Nine impenetrable particles of unequal masses

Point particles of masses 1, 3, 2, 2, 6, 1, 4, 3 and 2 keep that order in a hard box of length 1. H = −Σ(1/mᵢ)∂ᵢ², and ψ vanishes at every contact, so this is a billiard in a 9-simplex. Bound its ground energy E, in units of π².

Bounds are rounded outwards (lower ones down, upper ones up). Percentages come from the printed bounds.

Equal masses m are free fermions with E = 285/m, and adding mass lowers E, so 95/2 ≤ E ≤ 285.

Let s₀, …, s₉ be the gaps. Their product φ is positive, and its local energy Hφ/φ, whose minimum is a lower bound (Barta), is 2/(s₀s₁) + 2/(3s₁s₂) + 1/(s₂s₃) + 1/(s₃s₄) + 1/(3s₄s₅) + 2/(s₅s₆) + 1/(2s₆s₇) + 2/(3s₇s₈) + 1/(s₈s₉). Apply AM–GM with the weights (8, 3, 5, 5, 2, 7, 3, 4, 6)/43. The resulting monomial is least at s = (8, 11, 8, 10, 7, 9, 10, 7, 10, 6)/86, so π²E ≥ 8×43³/(6⁶·7²¹·8²⁴·9¹²·10⁴⁰·11¹¹·12¹⁵)^(1/43), or E ≥ 87.99.

Dropping the kinetic energy of every (k + 1)-th particle turns it into a wall that may stand anywhere. A block between walls costs e/length², and by Hölder the blocks together cost at least (Σ∛e)³. Unequal blocks are triangles and tetrahedra, certified by finite elements. Their e and all cube roots are rounded down.

k | frozen particles | blocks' masses and e | cost
1 | 1, 3, 5, 7, 9 | (3) 1/3; (2) 1/2; (1) 1; (3) 1/3 | (0.693 + 0.793 + 1 + 0.693)³ ≥ 32.12
1 | 2, 4, 6, 8 | (1) 1; (2) 1/2; (6) 1/6; (4) 1/4; (2) 1/2 | (1 + 0.793 + 0.550 + 0.629 + 0.793)³ ≥ 53.36
2 | 1, 4, 7 | (3, 2) 2.062; (6, 1) 2.475; (3, 2) 2.062 | (1.272 + 1.352 + 1.272)³ ≥ 59.13
2 | 2, 5, 8 | (1) 1; (2, 2) 5/2; (1, 4) 2.812; (2) 1/2 | (1 + 1.357 + 1.411 + 0.793)³ ≥ 94.88
2 | 3, 6, 9 | (1, 3) 3.111; (2, 6) 1.555; (4, 3) 1.450 | (1.459 + 1.158 + 1.131)³ ≥ 52.65
3 | 1, 5, 9 | (3, 2, 2) 6.125; (1, 4, 3) 6.896 | (1.829 + 1.903)³ ≥ 51.97
3 | 2, 6 | (1) 1; (2, 2, 6) 5.063; (4, 3, 2) 4.953 | (1 + 1.717 + 1.704)³ ≥ 86.40
3 | 3, 7 | (1, 3) 3.111; (2, 6, 1) 7.398; (3, 2) 2.062 | (1.459 + 1.948 + 1.272)³ ≥ 102.4
3 | 4, 8 | (1, 3, 2) 8.346; (6, 1, 4) 5.466; (2) 1/2 | (2.028 + 1.761 + 0.793)³ ≥ 96.19

Each particle moves in k of its k + 1 rows, so E ≥ 32.12 + 53.36 ≥ 85.48, E ≥ (59.13 + 94.88 + 52.65)/2 ≥ 103.3 and E ≥ (51.97 + 86.40 + 102.4 + 96.19)/3 ≥ 112.3. From above, try Πsᵃ, with a power a for each gap.

gap | adjacent Σ1/m | a | Σ(1/m)/(2a − 1) | mean s
s₀ | 1 | 3/2 | 1/2 | 4/39.5 = 0.101
s₁ | 1 + 1/3 = 4/3 | 7/4 | 8/15 | 4.5/39.5 = 0.114
s₂ | 1/3 + 1/2 = 5/6 | 3/2 | 5/12 | 4/39.5 = 0.101
s₃ | 1/2 + 1/2 = 1 | 3/2 | 1/2 | 4/39.5 = 0.101
s₄ | 1/2 + 1/6 = 2/3 | 5/4 | 4/9 | 3.5/39.5 = 0.089
s₅ | 1/6 + 1 = 7/6 | 3/2 | 7/12 | 4/39.5 = 0.101
s₆ | 1 + 1/4 = 5/4 | 7/4 | 1/2 | 4.5/39.5 = 0.114
s₇ | 1/4 + 1/3 = 7/12 | 5/4 | 7/18 | 3.5/39.5 = 0.089
s₈ | 1/3 + 1/2 = 5/6 | 3/2 | 5/12 | 4/39.5 = 0.101
s₉ | 1/2 | 5/4 | 1/3 | 3.5/39.5 = 0.089

With Σ(2a + 1) = 39.5 and the fourth column's sum, Dirichlet's integral gives π²E ≤ 38.5×37.5×(277/60)/4. A polynomial factor improves on it:

degree | terms | E ≤ | excess over 112.3 | time
0 | 1 | 168.9 | 50% | 5 ms
1 | 10 | 167.8 | 49% | 5 ms
2 | 55 | 153.6 | 37% | 9 ms
3 | 220 | 150.4 | 34% | 80 ms

So 112.3 ≤ E ≤ 150.4, where the lower bound is that of k = 3. The last trial state has the mean gaps (0.102, 0.114, 0.099, 0.105, 0.092, 0.108, 0.113, 0.087, 0.098, 0.082).